Building the Kantorovich potential of four electrons on 10 sites of a triangular lattice

A finite lattice model has four electrons, at most one per site. Along two unit vectors at 60°, the sites are A (1,0), B (2,0), C (3,0), D (4,0), E (1,1), F (2,1), G (3,1), H (0,2), J (1,2), K (2,2):

  A B C D
   E F G
  H J K

The softened Coulomb pair energy 300/√(r² + 9) is rounded to w = 95, 87, 83, 75, 71, 65 at squared distances r² = 1, 3, 4, 7, 9, 12. The mean occupations are ρ = A 0.4, B 0.4, C 0.2, D 0.2, E 0.4, F 0.4, G 0.2, H 0.8, J 0.6, K 0.4. A plan is a mixture of configurations (lists of occupied sites) with these means, and V is the least mean repulsion of any plan. No quantum state with these occupations has less.

The pair energies are
   B  C  D  E  F  G  H  J  K
A 95 83 71 95 87 75 87 83 75
B    95 83 95 95 87 83 87 83
C       95 87 95 95 75 83 87
D          75 87 95 65 75 83
E             95 83 95 95 87
F                95 87 95 95
G                   75 87 95
H                      95 83
J                         95

Given any potential u on the sites, call a configuration's repulsion minus its sum of u its net energy. If c is the lowest of the 210 net energies, averaging gives V ≥ c + Σ u_i ρ_i. Start from the Hartree potential Σ_{j≠i} w_ij ρ_j, rounded: u = A 306, B 319, C 327, D 295, E 331, F 331, G 324, H 274, J 307, K 312. The lowest is ACEG, with c = 518 − 306 − 327 − 331 − 324 = −770, so V ≥ −770 + 1232.2 = 462.2.

If every lowest configuration has at most k electrons in a set S, but ρ(S) > k, raising u on S by δ gains δ(ρ(S) − k), until a fuller configuration ties. Each step scans many sets for an S with a large gain. It lists the configurations that are lowest, then one that ties with them soonest and its present net energy. A site written twice counts double, and is raised by 2δ.
1. S = BHJ has ρ = 1.8 but gets none from ACEG. BCEG has 1 there, at 542 − 319 − 327 − 331 − 324 = −759, so δ = 11. Now u = (306, 330, 327, 295, 331, 331, 324, 285, 318, 312), c = −770, V ≥ 482.
2. S = FHJK has ρ = 2.2 but gets at most 1 from ACEG, BCEG, CEGJ. ACJK has 2 there, at 506 − 306 − 327 − 318 − 312 = −757, so δ = 13. Now u = (306, 330, 327, 295, 331, 344, 324, 298, 331, 325), c = −783, V ≥ 497.6.
3. S = H has ρ = 0.8 but gets none from ACJK, AFGJ, BCJK, BFGJ, CEFJ, CEGJ. BCHK has 1 there, at 506 − 330 − 327 − 298 − 325 = −774, so δ = 9. Now u = (306, 330, 327, 295, 331, 344, 324, 307, 331, 325), c = −783, V ≥ 504.8.
4. S = ADEH has ρ = 1.8 but gets at most 1 from ACJK, AFGJ, BCHK, BCJK, BFGH, BFGJ, CEFJ, CEGJ. CEGH has 2 there, at 510 − 327 − 331 − 324 − 307 = −779, so δ = 4. Now u = (310, 330, 327, 299, 335, 344, 324, 311, 331, 325), c = −787, V ≥ 508.
5. S = HJ has ρ = 1.4 but gets 1 from ACJK, AFGJ, BCHK, BFGH, CEFJ, CEGH, CEGJ, DEFJ. BDHJ has 2 there, at 488 − 330 − 299 − 311 − 331 = −783, so δ = 4. Now u = (310, 330, 327, 299, 335, 344, 324, 315, 335, 325), c = −791, V ≥ 509.6.
6. S = ABEFHJK has ρ = 3.4 but gets at most 3 from ACJK, AFGJ, BCHK, BDHJ, BFGH, CEFJ, CEGH, CEGJ, CFHJ, CGHJ, DEFJ. BFHK has 4 there, at 526 − 330 − 344 − 315 − 325 = −788, so δ = 3. Now u = (313, 333, 327, 299, 338, 347, 324, 318, 338, 328), c = −800, V ≥ 510.8.
7. S = AEH has ρ = 1.6 but gets 1 from ACJK, AFGJ, BCHK, BDHJ, BFGH, BFHK, CEFJ, CFHJ, DEFJ. DEFH has 2 there, at 504 − 299 − 338 − 347 − 318 = −798, so δ = 2. Now u = (315, 333, 327, 299, 340, 347, 324, 320, 338, 328), c = −802, V ≥ 512.
8. S = AEHJ has ρ = 2.2 but gets at most 2 from ACJK, AFGJ, BCHK, BDHJ, BFGH, BFHK, CEFJ, CFHJ, DEFH, DEFJ. AEGJ has 3 there, at 518 − 315 − 340 − 324 − 338 = −799, so δ = 3. Now u = (318, 333, 327, 299, 343, 347, 324, 323, 341, 328), c = −808, V ≥ 512.6.
9. S = ABEFHJK has ρ = 3.4 but gets 3 from ACJK, AEGJ, AFGJ, BDHJ, CEFJ, CFHJ, DEFH, DEFJ. BFHK has 4 there, at 526 − 333 − 347 − 323 − 328 = −805, so δ = 3. Now u = (321, 336, 327, 299, 346, 350, 324, 326, 344, 331), c = −817, V ≥ 513.8.
10. S = AH has ρ = 1.2 but gets at most 1 from ACJK, AEGJ, AFGJ, BDHJ, BFHK, CEFJ, CFHJ, DEFH, DEFJ. ACHK has 2 there, at 490 − 321 − 327 − 326 − 331 = −815, so δ = 2. Now u = (323, 336, 327, 299, 346, 350, 324, 328, 344, 331), c = −819, V ≥ 514.2.
11. S = EHJK has ρ = 2.2 but gets at most 2 from ACHK, ACJK, AEGJ, AFGH, AFGJ, BDHJ, BFHK, CFHJ, DEFH. CEHK has 3 there, at 514 − 327 − 346 − 328 − 331 = −818, so δ = 1. Now u = (323, 336, 327, 299, 347, 350, 324, 329, 345, 332), c = −821, V ≥ 514.4.
12. S = AABBCEEFHHJ has ρ = 5.2 but gets at most 5 from ACHK, ACJK, AEGJ, BDHJ, BFHK, CEHK, CFHJ, DEFH. BCHJ has 6 there, at 518 − 336 − 327 − 329 − 345 = −819, so δ = 2. Now u = (327, 340, 329, 299, 351, 352, 324, 333, 347, 332), c = −831, V ≥ 514.8.
13. S = AABEFHHJ has ρ = 4.2 but gets at most 4 from ACHK, AEGJ, BCHJ, BDHJ, BFHK, CEFH, CEHK, CFHJ, DEFH. ACHJ has 5 there, at 506 − 327 − 329 − 333 − 347 = −830, so δ = 1. Now u = (329, 341, 329, 299, 352, 353, 324, 335, 348, 332), c = −835, V ≥ 515.
14. S = EHJK has ρ = 2.2 but gets at most 2 from ACHJ, ACHK, ADHJ, AEGJ, AFGH, AFHK, BCHJ, BDHJ, BFHJ, BFHK, CEFH, CFHJ, DEFH. BEHK has 3 there, at 526 − 341 − 352 − 335 − 332 = −834, so δ = 1. Now u = (329, 341, 329, 299, 353, 353, 324, 336, 349, 333), c = −837, V ≥ 515.2.

The lowest configurations can now be mixed into ρ, and such a plan attains the bound:
probability | configuration | repulsion | sum of u
0.4 | BFHK | 95 + 83 + 83 + 87 + 95 + 83 = 526 | 1363
0.2 | ADHJ | 71 + 87 + 83 + 65 + 75 + 95 = 476 | 1313
0.2 | AEGJ | 95 + 75 + 83 + 83 + 95 + 87 = 518 | 1355
0.2 | CEHJ | 87 + 75 + 83 + 95 + 95 + 95 = 530 | 1367
Hence V = 0.4·526 + 0.2·476 + 0.2·518 + 0.2·530 = 515.2, which is 100.8 below the mean field, Σ_{i<j} w_ij ρ_i ρ_j = 616. Relative to that 100.8, the gap was 53% initially, 10% after step 3, 3.2% after step 7, 0.79% after step 11 and 0.20% after step 13.

An error in the potential leaves the bound valid, at this price:
change | a lowest configuration | change in c | change in Σ u_i ρ_i | loss
u_H + 5 | ACHJ | −5 | 4 | 1
u_H − 5 | AEGJ | 0 | −4 | 4
u_A + 5 | ACHJ | −5 | 2 | 3
u_A − 5 | BCHJ | 0 | −2 | 2
u_E + 5 | AEGJ | −5 | 2 | 3
u_E − 5 | ACHJ | 0 | −2 | 2
u_K + 5 | ACHK | −5 | 2 | 3
u_K − 5 | ACHJ | 0 | −2 | 2